A moment hierarchy for spins 1 on a polyhedron of 20 triangles and 6 quadrilaterals

All 18 sites have spin s = 1. H = Σ J Sᵢ·Sⱼ over 42 bonds:
J = 1 on the path 1–2–…–18, 1–8, 1–16, 2–5, 2–7, 2–8, 3–5, 3–15, 3–16, 4–13, 5–11, 5–13, 6–11, 7–10, 7–11, 8–16, 8–18, 9–18, 10–14, 10–18, 11–13, 12–14, 13–15, 14–18, 15–17, 16–18
It has 3.9×10⁸ states and 6 site symmetries. Enclose its ground-state energy E₀.

Bounds are rounded outwards (lower ones down, upper ones up). Gaps and percentages come from the printed bounds.

Luttinger–Tisza. As a matrix, J + diag(μ) ⪰ 0 for μ = 1.91 on {1,4,6,9,12,17}, 2.93 on {2,3,7,10,14,15} and 2.81 on {5,8,11,13,16,18}. Then H + ½Σ μSᵢ² is a sum of squares, and E₀ ≥ −½Σ μ s(s+1) = −½(6×1.91×2 + 6×2.93×2 + 6×2.81×2) ≥ −45.900. With s² instead, unentangled states have ⟨H⟩ ≥ −22.950.

Or split H into solvable pieces and their symmetry images, and add up the minima. S(A) sums the spins on the sites A:
  (1/3) S₂·S(1,3,5) ≥ −(1/3)×1×(3 + 1) = −4/3 [6 images]
  (1/3) S₁·S(2,16) ≥ −(1/3)×1×(2 + 1) = −1; likewise S₄·S(3,13), S₆·S(5,7), S₉·S(8,10), S₁₂·S(11,14) and S₁₇·S(15,18)
  (1/6) S(1,2,8)² ≥ 0; likewise S(3,4,5)², S(6,7,11)², S(9,10,18)², S(12,13,14)² and S(15,16,17)²
  (1/3) S(1,8,16)² ≥ 0; likewise S(4,5,13)², S(5,6,11)², S(8,9,18)², S(11,12,13)² and S(16,17,18)²
  (1/3) S(2,3,5)² ≥ 0; likewise S(2,7,8)², S(3,15,16)², S(7,10,11)², S(10,14,18)² and S(13,14,15)²
  (1/6) S(5,11,13)² ≥ 0; likewise S(8,16,18)²
Pairs in several pieces get their full J: 3×1/3 = 1 on 1–2; 2/3 + 1/3 = 1 on 1–8, 1–16, 2–3, 2–5, 2–8, 5–11 (and pairs equivalent by symmetry). Subtract the squares' s(s+1) terms, 16×2 = 32. So E₀ ≥ −6×4/3 − 6×1 − 32 = −46. Luttinger–Tisza's optimum would make (1/3) S₂·S(1,3,5) ≈ −1.50, below its minimum.

Singlets on 1–8, 2–7, 3–16, 4–13, 5–6, 9–18, 10–14, 11–12, 15–17 give E₀ ≤ −9×2 = −18.

Matrix-product states of spin 0 keeping 10, 30, 100 and 300 multiplets (25 s) certify E₀ ≤ −27.903, −29.618, −30.203 and −30.276. From below, minimize ⟨H⟩ over moments that obey ⟨O†O⟩ ≥ 0 for O in a growing span of operators, and two commutator conditions that any ground state meets. Quadratics are Sᵢ·Sⱼ, Sᵢ×Sⱼ and the symmetric traceless tensors SᵢᵃSⱼᵇ (also with i = j). Gaps are relative to the best trial energy, −30.276:
  the identity and the 18 spins, which is Luttinger–Tisza with the best μ (27 moments, <0.1 s): E₀ ≥ −45.850, gap 51%
  + quadratics on the 42 bonds (526 moments, 0.7 s): E₀ ≥ −32.484, gap 7.3%
  + quadratics on 114 pairs within distance 2 (1836 moments, 9 s): E₀ ≥ −31.850, gap 5.2%
  + quadratics on all 153 pairs (2010 moments, 14 s): E₀ ≥ −31.745, gap 4.9%
  + ⟨[H, Sᵢ·Sⱼ×Sₖ]⟩ = 0 (2010 moments, 17 s): E₀ ≥ −31.679, gap 4.6%
  + ⟨[O†, [H, O]]⟩ ≥ 0 (2010 moments, 43 s): E₀ ≥ −31.452, gap 3.9%
So −1.7474 ≤ E₀/18 ≤ −1.6820. Entanglement gains at least −22.95 + 30.276 = 7.326, and the enclosure's width, 1.176, is 16% of that.

The quadratics gain 14.105 in reaching −31.745. That bound falls to −33.098 (10% of the gain lost) without Sᵢ·Sⱼ, falls to −38.736 (50% of the gain lost) without Sᵢ×Sⱼ and falls to −31.761 (under 1% of the gain lost) without the tensors.

Uncertified mean ⟨Sᵢ·Sⱼ⟩ in the last relaxation (trial state in brackets), for 57 of the 153 pairs:
  distance 1: −1.315 (−1.346) on 6 pairs like 1–2, −0.431 (−0.299) on 6 pairs like 1–8, −1.123 (−1.093) on 6 pairs like 1–16, −0.841 (−0.720) on 6 pairs like 2–3, −0.970 (−0.965) on 6 pairs like 2–5, −0.046 (−0.082) on 6 pairs like 2–8, −0.517 (−0.541) on 6 pairs like 5–11
  distance 2: 0.518 (0.386) on 6 pairs like 1–3
  distance 3: −0.623 (−0.549) on 6 pairs like 1–4
  distance 4: 0.231 (0.508) on 3 pairs like 1–12
The pieces' gap of 52% arises as the trial state's unrounded correlations give (1/3) S₂·S(1,3,5) ≈ −1.01 against −4/3, (1/3) S₁·S(2,16) ≈ −0.81 against −1, (1/6) S(1,2,8)² ≈ 0.42 against 0, (1/3) S(1,8,16)² ≈ 0.71 against 0, (1/3) S(2,3,5)² ≈ 0.82 against 0 and (1/6) S(5,11,13)² ≈ 0.46 against 0.

With ⟨H⟩ at most the trial energy, quadratics and commutators certify that in any ground state ⟨Sᵢ·Sⱼ⟩, averaged over the 6 pairs like 2–8, is in [−0.726, 0.542], which leaves its sign open. Likewise S(S+1) ≤ 8.4, so the total spin is at most 2.